Effective mass along ∇x from the ground state's density, in a rectangular lattice with plane group p2gg

In the infinite continuum, H = −∇² + (∇²√ρ)/√ρ has ground state √ρ, where

ρ = 1 − 0.5 C₁ + 0.2 C₂ + 0.8 C₃
C₁ = cos x cos y
C₂ = cos 2x
C₃ = sin 2x sin y

The coordinates are the phases of the reciprocal basis vectors, in which ∇² = ∂x² + 1.5∂y². For small k along ∇x the lowest band is φ|k|². Bound φ = m/m*, which is also a mean-field condensate's superfluid fraction at this density.

Bounds are rounded outwards (lower ones down, upper ones up). Percentages come from the printed numbers.

For periodic u, the state √ρ exp(iκ(x + u)) has energy κ²J, where J = ⟨ρ|∇(x + u)|²⟩ is a mean over the cell. The best u is exact to order κ², so φ = min J. Subdividing the cell proves 0.11 ≤ ρ ≤ 1.93, so φ ≥ 0.11. By Cauchy–Schwarz, any conserved current also gives a lower bound. A uniform one gives φ ≥ 1/⟨1/ρ⟩ ≥ 0.67, and straight streamlines (Leggett) the mean of each line's harmonic mean, φ ≥ 0.69. At fixed x, ρ averages to 1 + 0.2 cos 2x, so the best u(x) gives the harmonic mean of that, φ ≤ 0.98.

Any u has a residual r = ∇·ρ∇(x + u), and correcting it would lower J by exactly ⟨r (−∇·ρ∇)⁻¹ r⟩. Replacing ρ there by its extremes puts the minimum between J − R/0.11 and J − R/1.93, where R = ⟨r (−∇²)⁻¹ r⟩. These eleven waves are needed, with −∇²f = tf:

wave | t | mean square
f₁ = sin x cos y | 2.5 | 1/4
f₂ = sin 2x | 4 | 1/2
f₃ = cos 2x sin y | 5.5 | 1/4
f₄ = sin y | 1.5 | 1/2
f₅ = cos x sin 2y | 7 | 1/4
f₆ = sin 2x cos 2y | 10 | 1/4
f₇ = sin 3x cos y | 10.5 | 1/4
f₈ = cos 3x sin 2y | 15 | 1/4
f₉ = sin 4x | 16 | 1/2
f₁₀ = cos 4x sin y | 17.5 | 1/4
f₁₁ = sin 4x cos 2y | 22 | 1/4

∇x·∇C₁ = −f₁, ∇x·∇C₂ = −2 f₂ and ∇x·∇C₃ = 2 f₃. So u = 0 has r = 0.5 f₁ − 0.4 f₂ + 1.6 f₃ and R = 0.5²×(1/4)/2.5 + 0.4²×(1/2)/4 + 1.6²×(1/4)/5.5 ≈ 0.1614, giving −0.47 ≤ φ ≤ 0.92, which gains nothing from below. Next vary u in f₁, f₂ and f₃.

−∇·(C₁∇f₁) = (1/2) f₂ + (5/4) f₆
−∇·(C₂∇f₁) = −(1/4) f₁ + (9/4) f₇
−∇·(C₃∇f₁) = (1/2) f₅ − (3/2) f₈
−∇·(C₁∇f₂) = f₁ + 3 f₇
−∇·(C₂∇f₂) = 4 f₉
−∇·(C₃∇f₂) = −4 f₁₀
−∇·(C₁∇f₃) = (5/4) f₅ + (9/4) f₈
−∇·(C₂∇f₃) = (3/4) f₄ + (19/4) f₁₀
−∇·(C₃∇f₃) = 2 f₉ − (11/4) f₁₁

With coefficients c₁, c₂ and c₃, J = 1 − 0.25 c₁ + 0.4 c₂ − 0.8 c₃ + 0.6125 c₁² − 0.25 c₁c₂ + 2 c₂² + 1.375 c₃². Near its minimum, u = 0.19 f₁ − 0.09 f₂ + 0.29 f₃ has J ≈ 0.843 and
r = −0.0105 f₁ + 0.0075 f₂ + 0.005 f₃ − 0.0435 f₄ + 0.10525 f₅ + 0.11875 f₆ − 0.2205 f₇ + 0.55425 f₈ − 0.392 f₉ − 0.5635 f₁₀ + 0.638 f₁₁.
Then R ≈ 0.0216 (its largest parts being 24% from f₈, 22% from f₉ and 21% from f₁₁), so 0.64 ≤ φ ≤ 0.84. The best u has the symmetry of ∇x·∇ρ, and all such waves up to a cutoff give:

symmetrized waves in u | J ≤ | φ ≥ | φ ≤ | width/(1 − φ) | time
4 with t ≤ 5.5 | 0.85 | 0.65 | 0.84 | 101% | 1 ms
9 with t ≤ 14.5 | 0.85 | 0.66 | 0.84 | 96% | 5 ms
20 with t ≤ 31 | 0.818 | 0.786 | 0.816 | 16% | 1 ms
45 with t ≤ 70 | 0.8126 | 0.8089 | 0.8124 | 1.9% | 6 ms
100 with t ≤ 154.5 | 0.81188 | 0.81152 | 0.81186 | 0.18% | 3 ms
221 with t ≤ 343 | 0.8117978 | 0.8117880 | 0.8117973 | 0.0049% | 14 ms
458 with t ≤ 711 | 0.81179560 | 0.81179547 | 0.81179559 | 6.4×10⁻⁵% | 31 ms

So 1.23183719 ≤ m*/m ≤ 1.23183738. Second order in ρ − 1 gives 1 − 0.1614, which is provably too high, by about 14% of 1 − φ. Along ∇y, φ lies in [0.903, 0.904], so that direction is lighter.

Changing the modulation gives:

ρ | second order | certified φ
1 − 0.25 C₁ + 0.1 C₂ + 0.4 C₃ | 0.960 | [0.958, 0.959]
1 + 0.25 C₁ − 0.1 C₂ − 0.4 C₃ | 0.960 | [0.957, 0.958]
1 + 0.2 C₂ + 0.8 C₃ | 0.864 | [0.842, 0.843]
1 − 0.5 C₁ + 0.8 C₃ | 0.859 | [0.831, 0.832]
1 − 0.5 C₁ + 0.2 C₂ | 0.955 | [0.957, 0.958]